XY network of six spins with a mode that stretches two bonds

With Pauli matrices X, Y, Z, and no cut-off on the quanta, whose energy is the unit,
H = h + a†a + gV(a + a†), g = 0.2,
h = 0.25(X₁X₂ + Y₁Y₂ + X₂X₃ + Y₂Y₃ + X₂X₄ + Y₂Y₄ + X₂X₆ + Y₂Y₆ + X₃X₄ + Y₃Y₄ + X₄X₅ + Y₄Y₅),
V = X₁X₂ + Y₁Y₂ + X₃X₄ + Y₃Y₄.
Enclose the lowest energy E.

Bounds are rounded outwards (lower ones down, upper ones up). Gaps come from the printed numbers.

h has the lowest level −1.554. With |A|² = A†A, dropping |a + gV|² leaves h − 0.04V² ≥ −1.931, where
V² = 4 − 2(Z₁Z₂ + Z₃Z₄) + 2(X₁X₂X₃X₄ + X₁X₂Y₃Y₄ + Y₁Y₂X₃X₄ + Y₁Y₂Y₃Y₄).
The bound ignores the commutators
C = [h, V] = −0.5i(X₁Z₂Y₃ − Y₁Z₂X₃ + X₁Z₂Y₄ − Y₁Z₂X₄ + X₁Z₂Y₆ − Y₁Z₂X₆ − X₂Y₃Z₄ − X₂Z₃Y₄ + Y₂X₃Z₄ + Y₂Z₃X₄ + X₃Z₄Y₅ − Y₃Z₄X₅),
D = [V, C] = −2(X₂X₃ + Y₂Y₃ + X₂X₄ + Y₂Y₄) − X₂X₆ − Y₂Y₆ − X₄X₅ − Y₄Y₅ + 2(X₁Z₂X₃Z₄ + X₁Z₂Z₃X₄ + Y₁Z₂Y₃Z₄ + Y₁Z₂Z₃Y₄),
C†C = 3 − 0.5(Z₁Z₃ + Z₁Z₄ + Z₁Z₆ + Z₂Z₃ + Z₂Z₄ − X₂X₅ − Y₂Y₅ + Z₃Z₅ − X₃X₆ − Y₃Y₆ − X₄X₆ − Y₄Y₆) + X₃X₄ + Y₃Y₄ + X₁X₂X₃X₄ − X₁X₂Z₃Z₄ + Y₁Y₂Y₃Y₄ − Y₁Y₂Z₃Z₄ + 0.5(X₁Y₂X₃Y₄ + X₁Y₂Y₃X₄ + Y₁X₂X₃Y₄ + Y₁X₂Y₃X₄ − X₁Z₂Z₄X₅ − Y₁Z₂Z₄Y₅ + X₂X₃X₄X₅ + X₂Y₃X₄Y₅ + Y₂X₃Y₄X₅ + Y₂Y₃Y₄Y₅) + 0.5(X₁Z₂X₃Z₄Y₅Y₆ − X₁Z₂Y₃Z₄X₅Y₆ − Y₁Z₂X₃Z₄Y₅X₆ + Y₁Z₂Y₃Z₄X₅X₆).

Eigenstates have ⟨[H, Va]⟩ = ⟨(C − V)a − gV²⟩ = 0. Adding cg times this and its adjoint turns the square into |a + g(1 − c)V − gcC|², and leaves h − g²[(1 + c²)V² − c(1 − c)D + c²C†C]. Its lowest level, a lower bound on E for any c, is at least −1.928 at c = 0.03, −1.926 at 0.05, −1.925 at 0.1, −1.928 at 0.15 and −1.934 at 0.2 (near the best of eleven values tried, 20 ms in all). For c = 0.1 the operator is
h − 0.0404V² + 0.0036D − 0.0004C†C = −0.1628 + 0.25(X₁X₂ + Y₁Y₂) + 0.0808(Z₁Z₂ + Z₃Z₄) + 0.0002(Z₁Z₃ + Z₁Z₄ + Z₁Z₆ + Z₂Z₃ + Z₂Z₄ − X₂X₅ − Y₂Y₅ + Z₃Z₅ − X₃X₆ − Y₃Y₆ − X₄X₆ − Y₄Y₆) + 0.2428(X₂X₃ + Y₂Y₃ + X₂X₄ + Y₂Y₄) + 0.2464(X₂X₆ + Y₂Y₆ + X₄X₅ + Y₄Y₅) + 0.2496(X₃X₄ + Y₃Y₄) − 0.0812(X₁X₂X₃X₄ + Y₁Y₂Y₃Y₄) − 0.0808(X₁X₂Y₃Y₄ + Y₁Y₂X₃X₄) + 0.0004(X₁X₂Z₃Z₄ + Y₁Y₂Z₃Z₄) − 0.0002(X₁Y₂X₃Y₄ + X₁Y₂Y₃X₄ + Y₁X₂X₃Y₄ + Y₁X₂Y₃X₄ − X₁Z₂Z₄X₅ − Y₁Z₂Z₄Y₅ + X₂X₃X₄X₅ + X₂Y₃X₄Y₅ + Y₂X₃Y₄X₅ + Y₂Y₃Y₄Y₅) + 0.0072(X₁Z₂X₃Z₄ + X₁Z₂Z₃X₄ + Y₁Z₂Y₃Z₄ + Y₁Z₂Z₃Y₄) − 0.0002(X₁Z₂X₃Z₄Y₅Y₆ − X₁Z₂Y₃Z₄X₅Y₆ − Y₁Z₂X₃Z₄Y₅X₆ + Y₁Z₂Y₃Z₄X₅X₆).

The adiabatic bound works with the coordinate q = (a + a†)/2 instead. The zero-point energy of an oscillator of frequency κ gives a†a ≥ (1 − κ²)q² − (1 − κ)/2, and what is left can be minimized at each q. The lowest level of h + 0.4qV is concave in q, so it lies above its chords, and its slope is at most 1.6 in size. At q = −1, −0.8, …, 1 it is at least −1.632, −1.46, −1.329, −1.365, −1.435, −1.555, −1.734, −1.964, −2.225, −2.505, −2.796. With κ = 0.35 the worst piece is −1.341 − 1.455q + 0.8775q² − 0.325, at q ≈ 0.829, so E ≥ −2.270. A finer and wider grid gives −2.269 at κ = 0.35, and a coherent state at q = 0.7 gives E ≤ −1.872.

Ritz gives −1.783 with 1 quantum, −1.869 with 2 and −1.89936 with 4. From below, E ≥ x if every 64×64 pivot Fₙ = h + n − x − (n + 1)g²VFₙ₊₁⁻¹V is positive, where a completed square shows Fₙ ≥ n/2 for large n. With that and Ritz at 16 quanta, E is in [−1.9003047, −1.9003046] (90 ms). Relative to the shift from h's level (≈ 0.346) the gaps are 8.9% (square), 7.1% (commutator) and 107% (adiabatic).

uncertified means | h | V² | D | C†C
lowest level at c = 0 | −1.45 | 11.94 | 3.14 | 1.71
at c = 0.1 | −1.44 | 12.14 | 3.01 | 1.65
Ritz state, with ⟨a†a⟩ ≈ 0.46 | −1.41 | 12.49 | 2.69 | 1.67

As g varies, with the lower bounds on the left:
g | square | commutator (c) | adiabatic (κ) | E | coherent state
0.05 | −1.572 | −1.571 (0.15) | −1.664 (0.88) | [−1.568, −1.567] | −1.563
0.1 | −1.628 | −1.624 (0.15) | −1.811 (0.7) | [−1.615, −1.614] | −1.597
0.15 | −1.739 | −1.734 (0.1) | −2.008 (0.55) | [−1.716, −1.715] | −1.684
0.2 | −1.931 | −1.925 (0.1) | −2.269 (0.35) | [−1.901, −1.900] | −1.872
0.3 | −2.609 | −2.606 (0.05) | −3.027 (0.15) | [−2.583, −2.582] | −2.570
0.4 | −3.667 | −3.665 (0.03) | −4.118 (0.1) | [−3.648, −3.647] | −3.641